Casimir bounds for Fe₁₃ as a 13-site fragment of the face-centred cubic lattice

All 13 sites are Fe³⁺ (s = 5/2). H = Σ J Sᵢ·Sⱼ over 16 bonds (model values, cm⁻¹):
J = 60 on 1–4, 2–4, 2–5, 3–5, 4–9, 5–10, 6–8, 6–9, 6–12, 7–10, 7–11, 7–13, 8–12, 9–12, 10–13, 11–13
Bound E₀, the lowest of its 1.3×10¹⁰ energies, by splitting H into solvable pieces.

Bounds are rounded outwards (lower ones down, upper ones up). Gaps, the slack and its shares come from the printed numbers.

If H is a sum of pieces, E₀ is at least the sum of their lowest eigenvalues. S(A) sums the spins on the sites A, so S(A)² = Σ s(s+1) + 2Σ Sᵢ·Sⱼ. Two such spins of sizes a and b, coupled to c (written a ⊗ b → c), have S(A)·S(B) = [c(c+1) − a(a+1) − b(b+1)]/2. Images are under the 8 symmetries generated by (7 13) and (1 3)(4 5)(6 7)(8 11)(9 10)(12 13).

Minimizing each bond, E₀ ≥ −16×60×(5/2)×(5/2 + 1) = −8400. That would need S₄·S(1,2,9) = −3×8.75 = −26.25, below its minimum −21.25.

A star is a site with some of its neighbours. A linear program shares the couplings among stars:
  60 S₄·S(1,2,9) ≥ −60×(5/2)×(15/2 + 1) = −1275; likewise S₅·S(2,3,10)
  30 S₆·S(8,9,12) ≥ −30×(5/2)×(15/2 + 1) = −637.5; likewise S₇·S(10,11,13), S₁₂·S(6,8,9) and S₁₃·S(7,10,11)
  30 S₆·S(8,9) ≥ −30×(5/2)×(5 + 1) = −450; likewise S₇·S(10,11), S₁₂·S(8,9) and S₁₃·S(10,11)
Pairs in several pieces get their full J: 2×30 = 60 on 6–8, 6–9, 6–12 (and pairs equivalent by symmetry). So E₀ ≥ −2×1275 − 4×637.5 − 4×450 = −6900. No weights do better: ⟨Sᵢ·Sⱼ⟩ = −8.75 on 1–4, 3–5; −6.25 on 2–4, 2–5, 4–9, 5–10, 6–12, 7–13; −7.5 on 6–8, 6–9, 7–10, 7–11, 8–12, 9–12, 10–13, 11–13 obeys all such inequalities at this energy. But it makes S(6,8,12)² = 26.25 + 2×(−2×7.5 − 6.25) = −16.25, below its minimum 0.75.

Adding triangles:
  60 S₄·S(1,2,9) ≥ −60×(5/2)×(15/2 + 1) = −1275; likewise S₅·S(2,3,10)
  30 S(6,8,12)² ≥ 30×(1/2)×(3/2) = 22.5; likewise S(7,11,13)²
  60 S₉·S(6,12) ≥ −60×(5/2)×(5 + 1) = −900; likewise S₁₀·S(7,13)
Subtract the squares' s(s+1) terms, 180×8.75 = 1575. So E₀ ≥ −2×1275 + 2×22.5 − 2×900 − 1575 = −5880. Bicliques such as S(6,12)·S(8,9) gain nothing.

S(A)², S(B)² and S(A)·S(B) commute, so mixed pieces are solvable too, bonded or not:
  60 S₄·S(1,2,9) ≥ −60×(5/2)×(15/2 + 1) = −1275; likewise S₅·S(2,3,10)
  60 S₈·S(6,12) + 15 S(6,12)² is least at 5/2 ⊗ 5 → 5/2: 60×(−15) + 15×30 = −450 [2 images]
  60 S₉·S(6,12) + 15 S(6,12)² is least at 5/2 ⊗ 5 → 5/2: 60×(−15) + 15×30 = −450 [2 images]
Pairs in several pieces get their full J: 2×30 = 60 on 6–12 (and pairs equivalent by symmetry). Subtract the squares' s(s+1) terms, 120×8.75 = 1050. So E₀ ≥ −2×1275 − 2×450 − 2×450 − 1050 = −5400.

Any state's mean energy bounds E₀ from above. A collinear state with 4, 5, 6, 7, 12, 13 down frustrates 6–12, 7–13 and gives −14×375 + 2×375 = −4500. In a coupled state Sᵢ acts as gᵢS(A) (projection theorem), with g = 1 at first. Joining A to B adds the energy K times the product S(A)·S(B), where K = Σ J gᵢgⱼ over the bonds between them:
  Align S(1,2) to 5: g = 1/2.
  Align S(4,6) to 5: g = 1/2.
  Align S(5,13) to 5: g = 1/2.
  Align S(8,9) to 5: g = 1/2.
  Align S(10,11) to 5: g = 1/2.
  S(8,9) with S₁₂, 5 ⊗ 5/2 → 5/2: product (8.75 − 30 − 8.75)/2 = −15, K = 2×60×(1/2) = 60, energy −900; g scales by (30 − 15)/8.75 = 12/7 and −5/7.
  S₇ with S(10,11), 5/2 ⊗ 5 → 5/2: product (8.75 − 8.75 − 30)/2 = −15, K = 2×60×(1/2) = 60, energy −900; g scales by (8.75 − 15)/8.75 = −5/7 and 12/7.
  S(1,2) with S(8,9,12), 5 ⊗ 5/2 → 15/2: product (63.75 − 30 − 8.75)/2 = 12.5, K = 0, energy 0; g scales by (30 + 12.5)/63.75 = 2/3 and 1/3.
  S(1,2,8,9,12) with S(4,6), 15/2 ⊗ 5 → 5/2: product (8.75 − 63.75 − 30)/2 = −42.5, K = 2×60×(1/3)×(1/2) + 3×60×(2/7)×(1/2) + 60×(−5/21)×(1/2) = 270/7, energy −11475/7; g scales by (63.75 − 42.5)/8.75 = 17/7 and −10/7.
  S₃ with S(7,10,11), 5/2 ⊗ 5/2 → 5: product (30 − 8.75 − 8.75)/2 = 6.25, K = 0, energy 0; g scales by 1/2 and 1/2.
  S(1,2,4,6,8,9,12) with S(3,7,10,11), 5/2 ⊗ 5 → 15/2: product (63.75 − 8.75 − 30)/2 = 12.5, K = 0, energy 0; g scales by (8.75 + 12.5)/63.75 = 1/3 and 2/3.
  S(1,2,3,4,6…12) with S(5,13), 15/2 ⊗ 5 → 5/2: product (8.75 − 63.75 − 30)/2 = −42.5, K = 60×(17/63)×(1/2) + 60×(1/3)×(1/2) + 60×(−5/21)×(1/2) + 3×60×(2/7)×(1/2) = 110/3, energy −4675/3.
So E₀ ≤ −2×900 − 11475/7 − 4675/3 < −4997.6, with S = 5/2.

method | certified E₀ | relative gap to −5205.3
16 bonds | ≥ −8400.0 | 61%
+ 35 stars | ≥ −6900.0 | 33%
+ 4 triangles | ≥ −5880.0 | 13%
+ 2 bicliques | ≥ −5880.0 | 13%
6 pieces as above | ≥ −5400.0 | 3.7%
SDP, ⟨O†O⟩ ≥ 0 for O linear in the spins (31 moments, <0.1 s) | ≥ −6300.1 | 21%
SDP, O quadratic (934 moments, 0.7 s) | ≥ −5216.6 | 0.22%
collinear | ≤ −4500.0 | 14%
coupled | ≤ −4997.6 | 4.0%
matrix-product state (80 multiplets kept, S = 5/2, 3 s) | ≤ −5205.3 | 0

Uncertified ⟨Sᵢ·Sⱼ⟩, averaged over images, in the matrix-product state (coupled state in brackets): −7.33 (−7.08) on 1–4, −6.85 (−6.41) on 2–4, −6.38 (−6.07) on 4–9, −7.42 (−6.79) on 6–8, −7.11 (−6.79) on 6–9, 6.25 (5.06) on 6–12. The last split's slack, −5205.3 + 5400 = 194.7, divides among its pieces by how far their means in that state (from unrounded correlations) exceed their minima:
piece | mean | minimum | share with images
60 S₉·S(6,12) + 15 S(6,12)² | −403 | −450 | 48%
60 S₄·S(1,2,9) | −1234 | −1275 | 42%
60 S₈·S(6,12) + 15 S(6,12)² | −440.6 | −450 | 10%